The transverse-field Ising model on an open chain of 10, at Γ = 1.5

With Pauli matrices on 10 sites, H = C − Γ Σ Xᵢ and C = Σ J ZᵢZⱼ over 9 bonds:
J = 2 on 2–3, 4–5, 5–6, 8–9, 9–10
J = 1 on 1–2, 6–7
J = −1 on 3–4, 7–8
Bound the lowest energy E₀.

Bounds are rounded outwards (lower ones down, upper ones up), and the values g(b) are rounded down before they are summed. Errors come from the printed bounds.

C is least, −14, in 2 configurations, such as {1,3,4,6,9} down. So −14 − 10×1.5 = −29 ≤ E₀ ≤ −15, the energy with every X = 1. Give each site half of its bonds' energy, of size at most ½Σ|J|. Xᵢ anticommutes with that, so E₀ ≥ −√(1.5² + 0.5²) − 2×√(1.5² + 1²) − 5×√(1.5² + 1.5²) − 2×√(1.5² + 2²) ≥ −20.794.

No off-diagonal element is positive, so E₀ ≥ min Hψ/ψ over configurations, for any ψ > 0 (Barta). Take ψ = r^(C/2) with r = 0.748. If flipping site i raises C by 2bᵢ, then Hψ/ψ = Σ g(bᵢ) with g(b) = −b/2 − 1.5×0.748ᵇ, which is at least −2.47 at b = 4, −2.128 at 3, −1.84 at 2, −1.622 at 1, −1.5 at 0, −1.506 at −1, −1.681 at −2, −2.085 at −3, −2.792 at −4. The worst configuration at each value of C:
C | configurations | down spins of the worst | Hψ/ψ
−14 | 2 | {1,3,4,6,9} | 2g(4) + 5g(3) + 2g(2) + g(1) ≥ −20.882
−12 | 8 | {3,4,6,9} | 2g(4) + 4g(3) + 2g(2) + g(1) + g(−1) ≥ −20.26
−10 | 22 | {2,5,7,8} | g(4) + 5g(3) + g(2) + g(1) + g(0) + g(−2) ≥ −19.753
−8 | 48 | {1,2,3,4,6,9} | 2g(4) + 3g(3) + 2g(2) + 2g(−1) + g(−3) ≥ −20.101
−6 | 82 | {1,3,4,6} | g(4) + 4g(3) + g(2) + g(1) + g(−1) + g(−2) + g(−4) ≥ −20.423
−4 | 120 | {2,5,7} | g(4) + 4g(3) + g(1) + g(0) + g(−2) + g(−3) + g(−4) ≥ −20.662
−2 | 150 | {1,3,4,6,7} | g(4) + 3g(3) + 2g(1) + 2g(−2) + g(−3) + g(−4) ≥ −20.337
0 | 160 | {2,4,5,6,7,9} | g(4) + g(3) + g(2) + 3g(1) + g(−2) + 2g(−3) + g(−4) ≥ −19.947
2 | 150 | {4,5,6,9} | g(4) + g(3) + 2g(2) + 2g(−1) + 3g(−3) + g(−4) ≥ −20.337
4 | 120 | {1,2,3,9} | g(4) + g(3) + g(2) + g(0) + g(−1) + 4g(−3) + g(−4) ≥ −20.576
6 | 82 | {1,3…7} | 2g(3) + g(1) + g(−1) + 2g(−2) + 2g(−3) + 2g(−4) ≥ −20.5
8 | 48 | {2,4,5,6,7} | g(3) + 2g(1) + 2g(−2) + 3g(−3) + 2g(−4) ≥ −20.573
10 | 22 | {1,2,4,5,6,7} | 2g(1) + g(−1) + 2g(−2) + 3g(−3) + 2g(−4) ≥ −19.951
12 | 8 | {1,4,5,6,7} | g(1) + g(−1) + 2g(−2) + 4g(−3) + 2g(−4) ≥ −20.414
14 | 2 | {4,5,6,7} | g(−1) + 2g(−2) + 5g(−3) + 2g(−4) ≥ −20.877
So Barta's bound is E₀ ≥ −20.882.

The eigenvector certifies −19.07479 ≤ E₀ ≤ −19.07478. It has mean X ≈ 0.72, and weight ≈ 0.16 on the 2 minima of C. Optimized Barta and Rayleigh bounds, with sizes counted after symmetry, and errors from that upper end relative to the 4.07478 that it gains below −15:
  log ψ ∝ C (1 parameter): −20.878 (44%) and −18.858 (5.3%)
  a weight per bond (9 parameters): −20.686 (40%) and −18.865 (5.1%)
  + ZᵢZⱼ at distance 2 (17 parameters, 0.3 s): −19.630 (14%) and −19.030 (1.1%)
  + all ZᵢZⱼ (45 parameters, 0.4 s): −19.306 (5.7%) and −19.0677 (0.17%)
  + any function of each bᵢ (45 parameters, 0.1 s): −19.306 (5.7%) and −19.0677 (0.17%)
Minimizing ⟨H⟩ subject only to ⟨O†O⟩ ≥ 0 needs no enumeration. It gives −19.446 (9.1%; 145 moments) with O spanned by 1 and single Paulis, −19.446 (9.1%; 245 moments) with bond ZZ too and −19.112 (0.91%; 1181 moments, 0.8 s) with all bond strings.

The two simple lower bounds at other fields, each retuned:
Γ | anticommutation ≥ | r | Barta ≥ | E₀ ≤
0.25 | −14.26 | 0.46 | −14.37 | −14.13
1 | −17.44 | 0.677 | −17.57 | −16.11
3 | −33.35 | 0.8524 | −33.38 | −32.01
10 | −101.07 | 0.9514 | −101.08 | −100.60